An electron in a layer with an electric field: hypervirial bounds

In effective atomic units, H = −½ d²/dz² + 0.25z acts in the 1D continuum region 0 < z < 4, with ψ = 0 on both walls. The electric force is 0.25, towards the left wall. Use moments of the density to locate E, the second level, and its force on the wall at z = R = 4, meaning −∂E/∂R at fixed potential.

Bounds, including intermediate ones, are rounded outwards (lower ones down, upper ones up). Gaps come from the printed numbers.

With z = 4x and e = 32E, u = ψ obeys −u″ + Qu = eu, where Q = 32x. Let ∫u² dx = 1 and w = u′(1)². For g(0) = 0, the commutator with g∂ + ∂g gives ⟨Dg⟩ = g(1)w, where Dg = ½g‴ + 2(e − Q)g′ − Q′g. So
  g = x: w = 2e − 96⟨x⟩
  g = x²: w = 4e⟨x⟩ − 160⟨x²⟩
  g = x³: w = 6e⟨x²⟩ + 3 − 224⟨x³⟩
  g = x⁴: w = 8e⟨x³⟩ + 12⟨x⟩ − 288⟨x⁴⟩
  g = x⁵: w = 10e⟨x⁴⟩ + 30⟨x²⟩ − 352⟨x⁵⟩
  g = x⁶: w = 12e⟨x⁵⟩ + 60⟨x³⟩ − 416⟨x⁶⟩
  g = x⁷: w = 14e⟨x⁶⟩ + 105⟨x⁴⟩ − 480⟨x⁷⟩
  g = x⁸: w = 16e⟨x⁷⟩ + 168⟨x⁵⟩ − 544⟨x⁸⟩
If Dg > 0 inside and g(1) ≤ 0, the two sides have opposite signs, so no level has that e. Dg is linear in e, so checking two energies excludes all between. The windows below are placed knowing the levels, from local-energy bounds.

g = x − 44x² + 219x³ − 305x⁴ − 106x⁵ + 598x⁶ − 498x⁷ + 135x⁸ has g(1) = 0 and
  Dg = e(2 − 176x + 1314x² − 2440x³ − 1060x⁴ + 7176x⁵ − 6972x⁶ + 2160x⁷) + 657 − 3756x + 3860x² − 13176x³ + 35550x⁴ + 59992x⁵ − 248768x⁶ + 239040x⁷ − 73440x⁸.
At e = 33 that is 723 − 9564x + 47222x² − 93696x³ + 570x⁴ + 296800x⁵ − 478844x⁶ + 310320x⁷ − 73440x⁸, which stays above 0.65 on 0 < x < 1, coming closest near x = 0.51.
At e = 39 that is 735 − 10620x + 55106x² − 108336x³ − 5790x⁴ + 339856x⁵ − 520676x⁶ + 323280x⁷ − 73440x⁸, which stays above 0.26 on 0 < x < 1, coming closest near x = 0.62.
This excludes 33 ≤ e ≤ 39.

g = x − 12x² − 24x³ + 381x⁴ − 1086x⁵ + 1369x⁶ − 821x⁷ + 192x⁸ has g(1) = 0 and
  Dg = e(2 − 48x − 144x² + 3048x³ − 10860x⁴ + 16428x⁵ − 11494x⁶ + 3072x⁷) − 72 + 4476x − 30660x² + 87516x³ − 195933x⁴ + 414528x⁵ − 569504x⁶ + 394080x⁷ − 104448x⁸.
At e = 42 that is 12 + 2460x − 36708x² + 215532x³ − 652053x⁴ + 1104504x⁵ − 1052252x⁶ + 523104x⁷ − 104448x⁸, which stays above 2.9 on 0 < x < 1, coming closest near x = 0.57.
At e = 46 that is 20 + 2268x − 37284x² + 227724x³ − 695493x⁴ + 1170216x⁵ − 1098228x⁶ + 535392x⁷ − 104448x⁸, which stays above 0.26 on 0 < x < 1, coming closest near x = 0.64.
This excludes 42 ≤ e ≤ 46.

Local-energy bounds show that the second level is the only one between e = 46 and 80, with the next Δ ≈ 49.2 higher. For each degree of g, linear programs extend chains of excluded windows inwards from those two values until the steps become small, each aimed part of the way to the known level and checked exactly. On what is left, any g with g(1) = 1 puts w between the extremes of Dg.
degree | new windows | e ≥ | e ≤ | gap/Δ | w ≥ | w ≤ | seconds
4 | 0 | 46 | 80 | 0.69 | – | – | 0.05
6 | 0 | 46 | 80 | 0.69 | – | – | 0.07
8 | 4 | 48 | 80 | 0.65 | – | – | 0.1
10 | 5 | 54 | 80 | 0.53 | – | – | 0.2
12 | 14 | 55.53 | 56.18 | 0.013 | 61.3 | 62.6 | 0.6
14 | 13 | 55.757 | 55.830 | 0.0015 | 61.75 | 61.90 | 0.7
16 | 14 | 55.787 | 55.799 | 2.4e-4 | 61.815 | 61.839 | 1
The best of these give 1.74334 ≤ E ≤ 1.74372, and the force w/(2R³) = w/128 lies between 0.48292 and 0.48312.

The eigenfunction has e ≈ 55.79, ⟨x⟩ ≈ 0.5183 and ⟨x²⟩ ≈ 0.3366 (uncertified), so the first relation reads w ≈ 111.58 − 49.76 ≈ 61.8.